⁵⁰Mn in the f7/2–p3/2–p1/2–f5/2 shell model with a surface delta force

⁵⁰Mn is modelled as five protons and five neutrons outside an inert ⁴⁰Ca core, in the finite basis of the orbits 0f7/2, 1p3/2, 1p1/2 and 0f5/2 at ε = 0, 2.1, 4 and 6.5 MeV. They interact only through the surface delta force −4πA δ(Ω₁₂), with all radial integrals set to 1 and A = 0.4 MeV. Bound the ground-state energy E, the lowest of 1.9×10⁷ levels.

Bounds are rounded outwards (lower ones down, upper ones up). Gaps come from the printed numbers, and each set of other percentages is rounded to sum to 100%, counting any unlisted rest.

Some diagonal elements of the interaction V, in MeV:
f7/2–f7/2, J = 0…7: −1.60, −0.84, −0.38, −0.39, −0.19, −0.38, −0.09, −0.65
f7/2–p3/2, J = 2…5: −0.55, −0.61, −0.05, −1.07 (T = 0) and −0.82, 0, −0.25, 0 (T = 1)
p3/2–p3/2, J = 0…3: −0.80, −0.48, −0.16, −0.48
Between J = 0 pairs in f7/2, p3/2, p1/2, f5/2, V ≈ [−1.60, −1.13, −0.80, −1.39; −1.13, −0.80, −0.57, −0.98; −0.80, −0.57, −0.40, −0.69; −1.39, −0.98, −0.69, −1.20].

Average over all determinants of protons (f7/2)⁵, neutrons (f7/2)⁵. Pair counts times means of the unrounded V, isospin 0 then 1, are 14.0625·(−0.5333) + 30.9375·(−0.2286) for f7/2–f7/2. With Σε = 0, this centroid gives E ≤ −14.57.

H is the sum over 45 pairs of V + (ε₁ + ε₂)/9, whose lowest eigenvalues, with their (J, T), are at least −3.472 (0, 1), −3.416 (1, 0), −2.284 (3, 0) and −2.134 (2, 1). So E ≥ 45·(−3.472) ≥ −156.24. By Yang's bound one pair state holds at most 10·32/(2·40) = 4 pairs, so filling the multiplets gives E ≥ 12·(−3.472) + 12·(−3.416) + 21·(−2.284) ≥ −130.62.

Minimizing ⟨H⟩ over two-body density matrices that obey necessary conditions gives a lower bound. Coupled to good angular momentum, the matrix has 195 entries. D, Q and G require ⟨O†O⟩ ≥ 0 for O = aa, a†a† and a†a, and T1 and T2 require ⟨O†O + OO†⟩ ≥ 0 for a†a†a† and a†a†a, in blocks labelled by the rank and isospin of O. Where a row's optimum clearly violates a block not yet imposed, one is named.
conditions | blocks, largest size | E ≥ | gap | violated eigenvalue | time
D | 14, 8 | −156.20 | 2389% | G(1, 0): −2.6 | 60 ms
DQ | 28, 8 | −156.20 | 2389% | G(1, 0): −2.6 | 0.1 s
DG | 30, 13 | −32.25 | 211% | T2(5/2, 1/2): −0.16 | 0.2 s
DQG | 44, 13 | −32.25 | 211% | T2(5/2, 1/2): −0.16 | 0.3 s
+T1 | 63, 61 | −32.18 | 209% | T2(5/2, 1/2): −0.14 | 2 s
+T2 | 84, 183 | −28.12 | 138% | – | 28 s
From above, Hartree–Fock (0.6 s) gives −20.26. So −28.12 ≤ E ≤ −20.26 MeV, with the lower bound from the +T2 row, whose own certificate isn't printed. Gaps to that upper bound are shares of 5.69 MeV, the trial state's gain below the centroid, and include that state's own error.

In the trial state, the DQG certificate's squares make up its gap of 11.99 MeV (G 96%, D 4%). Of its 16 G blocks, these matter most. Listed, from unrounded values, are the lowest eigenvalue at the DQ optimum, the MeV lost if the block is dropped, its squares' value in the trial state, and the main transitions in its leading square.
block | eigenvalue | loss | value | transitions
(1, 0) | −2.60 | 6.4 | 1.44 | 51% f5/2→f5/2, 26% f5/2→f7/2, 6% p1/2→p3/2
(0, 1) | 0.65 | 5.5 | 0.01 | 47% f5/2→f5/2, 32% f7/2→f7/2, 13% p3/2→p3/2
(3, 0) | −2.60 | 4.4 | 1.47 | 22% p1/2→f7/2, 16% f5/2→f5/2, 16% f5/2→p1/2
(2, 1) | −0.57 | 3.0 | 1.03 | 23% p3/2→f7/2, 19% f5/2→p1/2, 13% f5/2→p3/2
(1, 1) | −0.65 | 2.5 | 1.06 | 45% f5/2→f7/2, 20% f7/2→f7/2, 9% f5/2→f5/2
(3, 1) | −0.65 | 2.0 | 1.60 | 24% p1/2→f7/2, 15% f7/2→f7/2, 14% f5/2→f7/2
(2, 0) | −2.29 | 1.6 | 0.95 | 33% f5/2→f7/2, 17% f5/2→p3/2, 10% p1/2→f5/2
(5, 0) | −2.60 | 1.3 | 0.94 | 30% p3/2→f7/2, 23% f5/2→f7/2, 20% f5/2→f5/2

The orbits' occupations (uncertified), and the number of pairs in the fullest J = 0 isotriplet, with I the total spin:
optimum | f7/2 | p3/2 | p1/2 | f5/2 | pairs | ⟨I²⟩
DQ | 5.21 | 2.02 | 0.82 | 1.95 | 45.00 | −857.8
DQG | 6.80 | 1.97 | 0.53 | 0.70 | 3.37 | 0.01
+T1 | 6.74 | 1.93 | 0.56 | 0.77 | 3.31 | 0.0
+T2 | 7.57 | 1.57 | 0.41 | 0.44 | 2.49 | 3.2
Hartree–Fock | 8.10 | 1.59 | 0.19 | 0.12 | 1.02 | 51.4

With ⟨H⟩ ≤ −20.26 added, the last rung proves that the lowest state has, on average, 3.41 to 9.99 nucleons in f7/2, 0.00 to 5.39 in p3/2, 0.00 to 2.81 in p1/2 and 0.00 to 2.66 in f5/2.